Second-order bounds on the occupation of 13a′ in aminoacetonitrile

Aminoacetonitrile, C₂H₄N₂, has the SMILES NCC#N, whose order numbers its heavy atoms. The conformer taken has these (x, y, z) in Å and their images under x → −x: N1 (0, −0.54, 1.09), C2 (0, 0.55, 0.12), C3 (0, 0.13, −1.30), N4 (0, −0.26, −2.40), H on N1 (0.82, −1.13, 0.95), H on C2 (−0.88, 1.18, 0.29). Ĥ is the Coulomb Hamiltonian of 8 electrons (22 more are frozen) in 7 orbitals: 10a′² 11a′² 3a″² 12a′² of Hartree–Fock (RHF) in cc-pVDZ, and the span of their 3 most occupied MP2 natural virtuals. Its rounded integrals define a finite-basis problem, not the continuum one. Energies are in Eh, with totals counted from E(RHF) = −186.961 Eh. The Fock levels are 10a′ −0.561 (86% on N4), 11a′ −0.471 (41% on N4), 3a″ −0.457 (51% on N4), 12a′ −0.431 (73% on N1), 13a′ 0.343 (51% on C3), 4a″ 0.354 (52% on C3) and 14a′ 1.018. Percentages are uncertified weights of orbitals on atoms and, below, of vectors in excitations i → a of the RHF determinant (only the largest are listed).

ψ is the lowest of 260 ¹A′ states (in Cs), and A is the occupation of 13a′, the number of electrons in that orbital. Operators are projected on these states. Enclose ⟨A⟩ in ψ with a width quadratic in the error of the trial states φ: configuration interaction truncated by excitation rank. A sharp floor under the second level may be used. Bounds are rounded outwards. Widths are taken from the printed bounds; other table entries, intermediate steps and diagnostics use unrounded values.

As exceptions, shares of the width and ratios quoted in the text come from the printed numbers. The bound s on the sine of φ's angle to ψ is rounded up.

The one-electron matrix of A has the rounded eigenvalues 0 (×6), 1. Filling the unrounded ones from either end with 4 pairs gives A₋ = 0 ≤ A ≤ A₊ = 2. The second ¹A′ level (48% 3a″ → 4a″), rounded down, is β = 0.341. A verified Cholesky factorization of Ĥ − β plus a rank-one term proves that only ψ lies below it (this step needs the whole matrix, and is not timed below). Let E and a be the means in φ, r = (Ĥ − E)φ, σ = ‖r‖ and f = (A − a)φ. By Temple and Eckart, the sine of φ's angle to ψ is at most s = σ/√(σ² + (β − E)²).

For x ⊥ φ, subtracting [Ĥ, |x⟩⟨φ| − |φ⟩⟨x|] from A leaves ⟨A⟩ unchanged since ψ is an eigenstate (the hypervirial theorem). In φ, the mean becomes a′ = a − 2⟨r, x⟩ and the spread ρ = ‖f − Kx‖, where K is Ĥ − E projected off φ. Splitting ψ along and across φ then puts ⟨A⟩ between a′ ∓ 2sρ + s²(A∓ − a′ ∓ 2σ‖x‖), and solving Kx ≈ f removes the term linear in s.

CISDTQ has E = −0.0946 and σ = 0.01657, so s = 0.01657/√(0.01657² + 0.4356²) ≈ 0.0381. It has a = 0.05249, ‖f‖ = 0.2844 and ⟨r, f⟩ = 0. On f, K has mean 1.3081 and root mean square 1.3753, so the best multiple is x = (1.3081/1.3753²) f = 0.692 f, with ρ = 0.2844×√(1 − (1.3081/1.3753)²) ≈ 0.088. With x minimizing ρ among m vectors f, Kf, …:
m | ms | ρ | ‖x‖ | a′ | 2sρ | lower | upper
0 | – | 0.284 | 0 | 0.05249 | 0.0216 | 0.030 | 0.077
1 | 0.5 | 0.0879 | 0.197 | 0.05249 | 0.00668 | 0.045 | 0.062
2 | 2 | 0.0363 | 0.233 | 0.05279 | 0.00276 | 0.0499 | 0.0584
4 | 3 | 0.00871 | 0.246 | 0.05263 | 0.000662 | 0.0518 | 0.0562
8 | 4 | 0.00105 | 0.248 | 0.05263 | 8.02×10⁻⁵ | 0.0524 | 0.0556
16 | 6 | 9.23×10⁻⁶ | 0.248 | 0.05263 | 7.02×10⁻⁷ | 0.0525 | 0.0555

At m = 8 the bounds are 0.05263 − 8.02×10⁻⁵ − 0.00144×(0.053 + 0.0082) and 0.05263 + 8.02×10⁻⁵ + 0.00144×(1.947 + 0.0082). The two terms in ρ are then 5.0% of the width, against 92% at m = 0. The last x is 43% 11a′² → 13a′², 24% 11a′ 12a′ → 13a′² and 8.6% 11a′ 3a″ → 13a′ 4a″, and its largest contributions to a′ − a are 5.3×10⁻⁵ (10a′² 11a′² 3a″² → 13a′² 4a″² 14a′²), 2.8×10⁻⁵ (10a′² 11a′ 3a″² 12a′ → 13a′² 4a″² 14a′²) and 2.4×10⁻⁵ (10a′ 11a′² 3a″² → 13a′² 4a″² 14a′).

Diagonalization gives 0.0527, from which these errors are counted. Each row uses the first m within 15% of its best width, and the last column divides its width by 0.0527, the distance from RHF's 0 to the uncertified true 0.0527 (A₋ or A₊ marks a bound no better than that):
φ | dimension | σ | s | error of a | of the last a′ | width at m = 0 | m used | lower | upper | relative width
RHF | 1 | 0.419 | 0.776 | −0.053 | −0.053 | 1.3 | 0 | A₋ | 1.3 | 25
CISD | 51 | 0.125 | 0.279 | −0.0078 | −0.0030 | 0.35 | 4 | 0.03 | 0.22 | 3.6
CISDT | 134 | 0.122 | 0.273 | −0.0073 | −0.0028 | 0.34 | 4 | 0.03 | 0.21 | 3.4
CISDTQ | 222 | 0.0166 | 0.0381 | −0.00016 | −3.1×10⁻⁵ | 0.047 | 8 | 0.0524 | 0.0556 | 0.061
CISDTQ5 | 253 | 0.0146 | 0.0336 | −0.00011 | −2.3×10⁻⁵ | 0.041 | 8 | 0.0525 | 0.0549 | 0.046

For RHF the commutator gains less than 15%. From CISD to CISDTQ5, s falls 8.3-fold, the plain width 8.5-fold and the corrected one 79-fold. The largest changes of occupation from RHF are 10a′ −0.019, 11a′ −0.039, 3a″ −0.046, 13a′ +0.053 and 4a″ +0.048 (uncertified).

Changing C3–N4 from 1.17 Å (moving its two sides rigidly), with new orbitals, CISDTQ5 gives:
C3–N4 | RHF | range | s | m | ρ | a′ | lower | upper
1.00 Å | 0 | [0, 2] | 0.011 | 8 | 0.00052 | 0.02821 | 0.02819 | 0.02846
1.30 Å | 0 | [0, 2] | 0.064 | 8 | 0.0013 | 0.0753 | 0.0747 | 0.0834
1.40 Å | 0 | [0, 2] | 0.099 | 8 | 0.0021 | 0.096 | 0.094 | 0.116

So ⟨A⟩ rises at each step from 1.00 Å to 1.40 Å.